Anticommuting sets for the transverse-field Ising model on an infinite decorated chain of three sites per cell

Each site has a spin ½ with Pauli matrices X, Y, Z, and a string is a product of these. H is the sum of h over all shifts of the site numbers by multiples of 3. Enclose the ground-state energy per cell, e₀, for
  (a) h = 3Z₁Z₃ + Z₁Z₅ + Z₂Z₃ − Z₂Z₄ + 3Z₃Z₅ − Z₃Z₆ − 2X₁ − 2X₂ − X₃
  (b) h = −3Z₁Z₃ − 3Z₁Z₅ − 2Z₂Z₃ − 3Z₂Z₄ − Z₃Z₅ − 3Z₃Z₆ − X₁ − X₂ − 2X₃
  (c) h = −2Z₁Z₃ − 2Z₁Z₅ − Z₂Z₃ − 3Z₂Z₄ − 3Z₃Z₅ − Z₃Z₆ − 2X₁ − 2X₂ − 2X₃

Bounds are rounded outwards (lower ones down, upper ones up). Percentages come from the rounded numbers as printed.

(a) Giving each term its own lowest eigenvalue, e₀ ≥ −15. After averaging the state over shifts, a string and its shifts have the same mean. These terms anticommute:
  Z₁Z₃ with X₁, X₃
  Z₁Z₅ with X₁, X₅
  Z₂Z₃ with X₂, X₃
  Z₂Z₄ with X₂, X₄
  Z₃Z₅ with X₃, X₅
  Z₃Z₆ with X₃, X₆
A sum Σ aP of mutually anticommuting strings squares to Σ a², so it is at least −√(Σ a²). Splitting the terms into such groups,
  −2X₁ + 3Z₁Z₃ ≥ −√(4 + 9) = −√13
  −X₃ + Z₂Z₃ ≥ −√(1 + 1) = −√2
  −2X₅ + 3Z₃Z₅ ≥ −√(4 + 9) = −√13
  −Z₂Z₄ + Z₁Z₅ − Z₃Z₆ ≥ −3 (term by term)
and e₀ ≥ −3 − √2 − 2√13 ≥ −11.6254.

Putting a = ⟨P⟩ gives Σ⟨P⟩² ≤ 1 on any such set. These inequalities can be added with weights, even where the sets overlap. The weighted sets
  3 × {Z₁Z₃, X₁}
  1 × {Z₂Z₃, X₂}
  1 × {Z₂Z₄, X₂}
  1 × {Z₁Z₅, X₁}
  1 × {Z₃Z₅, X₃}
  2 × {Z₃Z₅, X₅}
  1 × {Z₃Z₆, X₃}
add up to 3⟨Z₁Z₃⟩² + ⟨Z₁Z₅⟩² + ⟨Z₂Z₃⟩² + ⟨Z₂Z₄⟩² + 3⟨Z₃Z₅⟩² + ⟨Z₃Z₆⟩² + 4⟨X₁⟩² + 4⟨X₂⟩² + 2⟨X₃⟩² ≤ 10. By Cauchy–Schwarz, with each squared coupling divided by its coefficient in that sum,
  ⟨h⟩² ≤ 10·(9/3 + 1 + 1 + 1 + 9/3 + 1 + 4/4 + 4/4 + 1/2) = 125,
so e₀ ≥ −5√5 ≥ −11.1804.

For an upper bound, take these blocks side by side (unnormalized, with Z = 1 on ↑), repeated every three sites:
  |↑⟩ + 3|↓⟩ on site 1, with ⟨X₁⟩ = 3/5, ⟨Z₁⟩ = −4/5
  |↑↑⟩ + 4|↑↓⟩ on sites 3 and 5, with ⟨X₃⟩ = 0, ⟨Z₃⟩ = 1, ⟨X₅⟩ = 8/17, ⟨Z₅⟩ = ⟨Z₃Z₅⟩ = −15/17
A term's mean is the product of its parts' means in the blocks. This gives ⟨h⟩ = 3·(−4/5) + (−4/5)·(−15/17) − 15/17 − (−15/17)·(−4/5) + 3·(−15/17) − 1 − 2·(3/5) − 2·(8/17) = −771/85 ≤ −9.0705.

Hence −11.1804 ≤ e₀ ≤ −9.0705, a gap of 23% of the trial energy's depth below the spectrum's mean (at 0). A ring of 12 sites gives −9.154 (uncertified).

(b) Term by term, e₀ ≥ −19. Grouping the terms,
  −X₁ − 3Z₁Z₃ ≥ −√(1 + 9) = −√10
  −X₂ − 3Z₂Z₄ ≥ −√(1 + 9) = −√10
  −2X₃ − 3Z₃Z₆ ≥ −√(4 + 9) = −√13
  −2Z₂Z₃ − 3Z₁Z₅ − Z₃Z₅ ≥ −6 (term by term)
and e₀ ≥ −6 − 2√10 − √13 ≥ −15.9302.

The weighted sets
  1 × {Z₁Z₃, X₁}
  2 × {Z₁Z₃, X₃}
  1 × {Z₂Z₃, X₂}
  1 × {Z₂Z₃, X₃}
  3 × {Z₂Z₄, X₂}
  3 × {Z₁Z₅, X₁}
  1 × {Z₃Z₅, X₃}
  3 × {Z₃Z₆, X₃}
add up to 3⟨Z₁Z₃⟩² + 3⟨Z₁Z₅⟩² + 2⟨Z₂Z₃⟩² + 3⟨Z₂Z₄⟩² + ⟨Z₃Z₅⟩² + 3⟨Z₃Z₆⟩² + 4⟨X₁⟩² + 4⟨X₂⟩² + 7⟨X₃⟩² ≤ 15. By Cauchy–Schwarz,
  ⟨h⟩² ≤ 15·(9/3 + 9/3 + 4/2 + 9/3 + 1 + 9/3 + 1/4 + 1/4 + 4/7) = 3375/14,
so e₀ ≥ −15.5265.

For an upper bound, take the state, repeated every three sites:
  |↓↑↓⟩ + 7|↓↓↓⟩ on sites 1, 3 and 5, with ⟨X₁⟩ = ⟨X₅⟩ = 0, ⟨Z₁⟩ = ⟨Z₅⟩ = −1, ⟨X₃⟩ = 7/25, ⟨Z₃⟩ = −24/25, ⟨Z₁Z₃⟩ = ⟨Z₃Z₅⟩ = 24/25, ⟨Z₁Z₅⟩ = 1
This gives ⟨h⟩ = −3·(24/25) − 3 − 2·(−1)·(−24/25) − 3·(−1)·(−1) − 24/25 − 3·(−24/25)·(−24/25) − 2·(7/25) = −15.0848.

Hence −15.5265 ≤ e₀ ≤ −15.0848, a gap of 2.9% of the trial energy's depth below the spectrum's mean (at 0). A ring of 12 sites gives −15.278.

(c) Term by term, e₀ ≥ −18. Grouping the terms,
  −2X₁ − 2Z₁Z₃ ≥ −√(4 + 4) = −2√2
  −2X₂ − 3Z₂Z₄ ≥ −√(4 + 9) = −√13
  −2X₃ − 3Z₃Z₅ ≥ −√(4 + 9) = −√13
  −Z₂Z₃ − 2Z₁Z₅ − Z₃Z₆ ≥ −4 (term by term)
and e₀ ≥ −4 − 2√2 − 2√13 ≥ −14.0396.

The weighted sets
  2 × {Z₁Z₃, X₁}
  1 × {Z₂Z₃, X₂}
  3 × {Z₂Z₄, X₂}
  2 × {Z₁Z₅, X₁}
  3 × {Z₃Z₅, X₃}
  1 × {Z₃Z₆, X₃}
add up to 2⟨Z₁Z₃⟩² + 2⟨Z₁Z₅⟩² + ⟨Z₂Z₃⟩² + 3⟨Z₂Z₄⟩² + 3⟨Z₃Z₅⟩² + ⟨Z₃Z₆⟩² + 4⟨X₁⟩² + 4⟨X₂⟩² + 4⟨X₃⟩² ≤ 12. By Cauchy–Schwarz,
  ⟨h⟩² ≤ 12·(4/2 + 4/2 + 1 + 9/3 + 9/3 + 1 + 4/4 + 4/4 + 4/4) = 180,
so e₀ ≥ −6√5 ≥ −13.4165.

For an upper bound, take these blocks side by side, repeated every three sites:
  |↑↓⟩ + |↓↑⟩ + 7|↓↓⟩ on sites 2 and 4, with ⟨X₂⟩ = ⟨X₄⟩ = 14/51, ⟨Z₂⟩ = ⟨Z₄⟩ = −49/51, ⟨Z₂Z₄⟩ = 47/51
  |↑⟩ + 7|↓⟩ on site 3, with ⟨X₃⟩ = 7/25, ⟨Z₃⟩ = −24/25
This gives ⟨h⟩ = −2·(−49/51)·(−24/25) − 2·(−49/51)·(−49/51) − (−49/51)·(−24/25) − 3·(47/51) − 3·(−24/25)·(−49/51) − (−24/25)·(−24/25) − 2·(14/51) − 2·(14/51) − 2·(7/25) ≤ −12.7246.

Hence −13.4165 ≤ e₀ ≤ −12.7246, a gap of 5.4% of the trial energy's depth below the spectrum's mean (at 0). A ring of 12 sites gives −12.762.